A separable force with a repulsive part

(a) An s wave u(r), with u(0) = 0, has the energy ∫u′² − g(∫Au)² + h(∫Bu)², where A = e^(−r/2), B = e^(−3r), g = 4 and h = 48. Enclose its lowest energy E₀.
(b) As in (a), with g = 8.
(c) As in (a), with g = 36.

Bounds are rounded outwards (lower ones down, upper ones up), and the test's values are rounded towards 1. Gaps and percentages come from the rounded numbers as printed.

(a) Dropping both positive terms, E₀ ≥ −g∫A² = −4(1) = −4. To keep the kinetic energy, let [·, ·] be the form of the inverse of κ² − d²/dr², so that [e^(−ar), e^(−br)] = 1/((a + b)(a + κ)(b + κ)). By Cauchy–Schwarz, E₀ ≥ −κ² exactly when g([A, A] − [A, B]²/(1/h + [B, B])) ≤ 1.

Without the repulsion, κ = 5/3 passes, as g[A, A] = 4(36/169) = 144/169 ≤ 1. So E₀ ≥ −25/9.

At κ = 7/5, [A, A] = 100/361, [A, B] = 50/1463 and [B, B] = 25/2904. The test gives 4(100/361 − (50/1463)²/(57/1936)) ≤ 0.95, so E₀ ≥ −49/25.

At κ = 4/3, [A, A] = 36/121, [A, B] = 36/1001 and [B, B] = 3/338. The test gives 4(36/121 − (36/1001)²/(241/8112)) ≥ 1.015, so E₀ < −16/9.

So −1.960 ≤ E₀ ≤ −1.777, a gap of 10% of the binding energy. Numerically (uncertified) E₀ ≈ −1.8189. On the same scale the lower bounds −4.000, −2.778 and −1.960 miss it by 120%, 53% and 7.8%, and the upper by 2.3%.

(b) Dropping both positive terms, E₀ ≥ −g∫A² = −8(1) = −8.

Without the repulsion, κ = 5/2 passes, as g[A, A] = 8(1/9) = 8/9 ≤ 1. So E₀ ≥ −25/4.

At κ = 7/3, [A, A] = 36/289, [A, B] = 9/476 and [B, B] = 3/512. The test gives 8(36/289 − (9/476)²/(41/1536)) ≤ 0.89, so E₀ ≥ −49/9.

At κ = 2, [A, A] = 4/25, [A, B] = 4/175 and [B, B] = 1/150. The test gives 8(4/25 − (4/175)²/(11/400)) ≥ 1.12, so E₀ < −4.

So −5.45 ≤ E₀ ≤ −4.00, a gap of 31% of the binding energy. Numerically (uncertified) E₀ ≈ −4.682. On the same scale the lower bounds −8.00, −6.25 and −5.45 miss it by 71%, 33% and 16%, and the upper by 15%.

(c) Dropping both positive terms, E₀ ≥ −g∫A² = −36(1) = −36.

Without the repulsion, κ = 6 passes, as g[A, A] = 36(4/169) = 144/169 ≤ 1. So E₀ ≥ −36.

At κ = 11/2, [A, A] = 1/36, [A, B] = 2/357 and [B, B] = 2/867. The test gives 36(1/36 − (2/357)²/(107/4624)) ≤ 0.952, so E₀ ≥ −121/4.

At κ = 5, [A, A] = 4/121, [A, B] = 1/154 and [B, B] = 1/384. The test gives 36(4/121 − (1/154)²/(3/128)) ≥ 1.12, so E₀ < −25.

So −30.3 ≤ E₀ ≤ −25.0, a gap of 19% of the binding energy. Numerically (uncertified) E₀ ≈ −28.59. On the same scale the lower bounds −36.0, −36.0 and −30.3 miss it by 26%, 26% and 6.0%, and the upper by 13%.